Width of the first band of the optical superlattice −1.5 cos 2x − 1.5 cos 8x

An atom on the infinite line has H = −d²/dx² + V with V = −1.5 cos 2x − 1.5 cos 8x, of period π, in recoil units. Bound the width of band 1, counting the lowest as 1.

Bounds are rounded outwards (lower ones down, upper ones up). Percentages, and bounds on the width for this V, come from the printed numbers.

V is even, so by Floquet theory gap n lies between the levels aₙ and bₙ that grow out of cos nx and sin nx. Band 1 runs from a₀ to min(a₁, b₁), and bounding all three as below shows that these are a₀ and a₁. Adding the amplitudes gives V ≥ v = −3.

a₀ is the lowest level among 1, cos 2x, cos 4x, …, where
V × 1 = −1.5 cos 2x − 1.5 cos 8x
V cos 2x = −0.75 − 0.75 cos 4x − 0.75 cos 6x − 0.75 cos 10x
V cos 4x = −0.75 cos 2x − 0.75 cos 4x − 0.75 cos 6x − 0.75 cos 12x
Twice the mean of f(H − E)g, for f and g up to cos 4x, is the matrix

  [−2E, −1.5, 0]
  [−1.5, 4 − E, −0.75]
  [0, −0.75, 15.25 − E]

At E = −0.265 its pivots in Gaussian elimination (exact in sign) are 0.530, 0.0197 and −13.0. As one is negative, min–max gives a₀ < −0.265. On the omitted waves H − E ≥ q² + v − E, where q ≥ 6 is the wave number. So the Schur complement is at least the matrix minus Σ uuᵀ/(q² + v − E), with u each wave's column of couplings. For the lower bound take E = −0.285:

omitted | u | denominator
cos 6x | (0, −0.75, −0.75) | 36 − 3 + 0.285 = 33.285
cos 8x | (−1.5, 0, 0) | 64 − 3 + 0.285 = 61.285
cos 10x | (0, −0.75, 0) | 100 − 3 + 0.285 = 97.285
cos 12x | (0, 0, −0.75) | 144 − 3 + 0.285 = 141.285

The entries that change are
(1, 1): 0.57 − 2.25/61.285 ≈ 0.533286
(2, 2): 4.285 − 0.5625/33.285 − 0.5625/97.285 ≈ 4.262319
(2, 3): −0.75 − 0.5625/33.285 ≈ −0.766900
(3, 3): 15.535 − 0.5625/33.285 − 0.5625/141.285 ≈ 15.514119

The pivots become 0.533, 0.0432 and 1.90. As none is negative, a₀ ≥ −0.285.

a₁ is the lowest level among cos x, cos 3x, cos 5x, …, where
V cos x = −0.75 cos x − 0.75 cos 3x − 0.75 cos 7x − 0.75 cos 9x
V cos 3x = −0.75 cos x − 1.5 cos 5x − 0.75 cos 11x
V cos 5x = −1.5 cos 3x − 0.75 cos 7x − 0.75 cos 13x
Up to cos 5x the matrix is

  [0.25 − E, −0.75, 0]
  [−0.75, 9 − E, −1.5]
  [0, −1.5, 25 − E]

At E = 0.186 its pivots are 0.0640, 0.0249 and −65.4. As one is negative, a₁ < 0.186. For the lower bound take E = 0.165:

omitted | u | denominator
cos 7x | (−0.75, 0, −0.75) | 49 − 3 − 0.165 = 45.835
cos 9x | (−0.75, 0, 0) | 81 − 3 − 0.165 = 77.835
cos 11x | (0, −0.75, 0) | 121 − 3 − 0.165 = 117.835
cos 13x | (0, 0, −0.75) | 169 − 3 − 0.165 = 165.835

The entries that change are
(1, 1): 0.085 − 0.5625/45.835 − 0.5625/77.835 ≈ 0.065501
(1, 3): 0 − 0.5625/45.835 ≈ −0.012272
(2, 2): 8.835 − 0.5625/117.835 ≈ 8.830226
(3, 3): 24.835 − 0.5625/45.835 − 0.5625/165.835 ≈ 24.819336

The pivots become 0.0655, 0.243 and 13.7. As none is negative, a₁ ≥ 0.165.

So 0.43 ≤ a₁ − a₀ ≤ 0.471. With other numbers of waves in each sector:

waves | a₀ | a₁ | uncertainty/width | time
1 | [−0.69, 0.01] | [0.13, 0.26] | 184% | 5 ms
2 | [−0.285, −0.263] | [0.166, 0.187] | 9.5% | 3 ms
3 | [−0.285, −0.265] | [0.165, 0.186] | 9.1% | 3 ms
4 | [−0.285, −0.266] | [0.1665, 0.1740] | 5.9% | 2 ms
5 | [−0.28397, −0.28357] | [0.166795, 0.166840] | 0.099% | 2 ms
6 | [−0.2839565, −0.2839550] | [0.16679628, 0.16679721] | 0.00054% | 2 ms

The width therefore lies in [0.45075128, 0.45075371], about 45% of the free value 1 − 0. Against a₁ ≈ 0.166796 (from a more precise calculation), the upper bound from three waves, 0.185522, is 0.018726 too high and the lower one, 0.165997, is 0.000799 too low. Using the smallest denominator throughout would leave it 0.005860 too low. Aronszajn's projection of V − v on the same waves leaves it 0.000500 too low.

A band's Wannier function is centred on x = 0 if its two edges have the same parity, and on π/2 otherwise (Kohn, Zak). Certified with up to 24 waves, and rounded outwards:

band | bottom | top | centre
1 | a₀ ≥ −0.29 | a₁ ≤ 0.17 | 0
2 | b₁ ≥ 1.65 | b₂ ≤ 3.94 | 0
3 | a₂ ≥ 4.19 | a₃ ≤ 8.92 | 0

Changing one amplitude:

amplitude of cos 8x | width of band 1
1.5 | [0.451, 0.452]
0 | [0.451, 0.452]
−0.75 | [0.451, 0.452]
−1.5 | [0.450, 0.451]
−3 | [0.447, 0.448]
−4.5 | [0.442, 0.443]